An electron in a nanocrystal of cubic symmetry with 50 facets

In nm, the crystal is cut out by x ≤ 5, x + y ≤ 7, x + y + z ≤ 8 and 2x + y + z ≤ 11, with their images under every permutation and sign change of x, y and z. Bound the lowest eigenvalue λ of the continuum −∇² with hard walls, and the confinement energy 38.1λ/m meV for an effective mass of m = 0.2 electron masses.

Bounds are rounded outwards (lower ones down, upper ones up). Gaps, percentages and energies in meV come from the printed bounds.

facet | copies | corners | area | distance from (0, 0, 0) | copies×area/distance
x = 5 | 6 | (5, 0, −1), (5, 1, 0), (5, 0, 1), (5, −1, 0) | 2 | 5 | 12/5
x + y = 7 | 12 | (7/2, 7/2, −1/2), (3, 4, 0), (7/2, 7/2, 1/2), (4, 3, 0) | √2/2 | 7√2/2 | 12/7
x + y + z = 8 | 8 | (3, 3, 2), (2, 3, 3), (3, 2, 3) | √3/2 | 8√3/3 | 3/2
2x + y + z = 11 | 24 | (5, 0, 1), (5, 1, 0), (4, 3, 0), (7/2, 7/2, 1/2), (3, 3, 2), (3, 2, 3), (7/2, 1/2, 7/2), (4, 0, 3) | 9√6/2 | 11√6/6 | 648/11

The volume is 20 + 14 + 32/3 + 396 = 1322/3, and a ball of that volume has a lower level (Faber–Krahn), so λ ≥ 0.4428. A trial state that is constant on scaled copies of the surface gives λ ≤ π²Σ(area/distance)/(3×volume) ≈ π²×64.523/(3×440.67), at most 0.4818.

The section at height z or −z has the area S = 78 − 8z − 4z² for 0 ≤ z ≤ 1/2, 236/3 − 32z/3 − 4z²/3 for 1/2 ≤ z ≤ 1, 242/3 − 44z/3 + 2z²/3 for 1 ≤ z ≤ 2, 78 − 12z for 2 ≤ z ≤ 3, −18 + 56z − 12z² for 3 ≤ z ≤ 7/2, 178 − 56z + 4z² for 7/2 ≤ z ≤ 4 and 242 − 88z + 8z² for 4 ≤ z ≤ 5. By Faber–Krahn in the plane it costs at least V = (2.4048255…)²π/S, so the lowest level of −f″ + Vf is a lower bound. With each slab's least V, integrate −f″ + Vf = 0.405f downwards from f(5) = 0:

down to z | largest S | V ≥ | −f′/f
4.75 | 4.500 | 4.03 | 4.30
4.5 | 8.000 | 2.27 | 2.33
4.25 | 12.50 | 1.45 | 1.65
4 | 18.00 | 1.00 | 1.28
3.75 | 24.25 | 0.749 | 1.03
3.5 | 31.00 | 0.586 | 0.858
3.25 | 37.25 | 0.487 | 0.723
3 | 42.00 | 0.432 | 0.618
2.75 | 45.00 | 0.403 | 0.535
2.5 | 48.00 | 0.378 | 0.466
2.25 | 51.00 | 0.356 | 0.406
2 | 54.00 | 0.336 | 0.353
1.75 | 57.04 | 0.318 | 0.304
1.5 | 60.17 | 0.301 | 0.259
1.25 | 63.38 | 0.286 | 0.215
1 | 66.67 | 0.272 | 0.172
0.75 | 69.92 | 0.259 | 0.130
0.5 | 73.00 | 0.248 | 0.088
0.25 | 75.75 | 0.239 | 0.045
0 | 78.00 | 0.232 | 0.0017

With no node and f still growing at the middle, λ ≥ 0.405. Among states even under x → −x, y → −y and z → −z, Liu's Crouzeix–Raviart bound (12759 faces) puts the first two levels above 0.429 and 1.27. Given the second, Lehmann–Goerisch turns each Ritz upper bound into a lower one, here with polynomials on 124 tetrahedra:

degree | functions | lower | upper | gap/upper | time
2 | 181 | 0.4485 | 0.4541 | 1.2% | 20 ms
3 | 592 | 0.45036 | 0.45085 | 0.11% | 60 ms
4 | 1382 | 0.45051 | 0.45066 | 0.033% | 0.1 s
6 | 4595 | 0.450568 | 0.450593 | 0.0055% | 1.0 s

With 0.450568 ≤ λ ≤ 0.450593, the energy is 85.8332 to 85.8380 meV, of which Faber–Krahn proves 98% and the slices 90%. The lowest level that is odd under x → −x lies in [0.92029, 0.92069], by the same method, so it is 89.477 to 89.559 meV higher.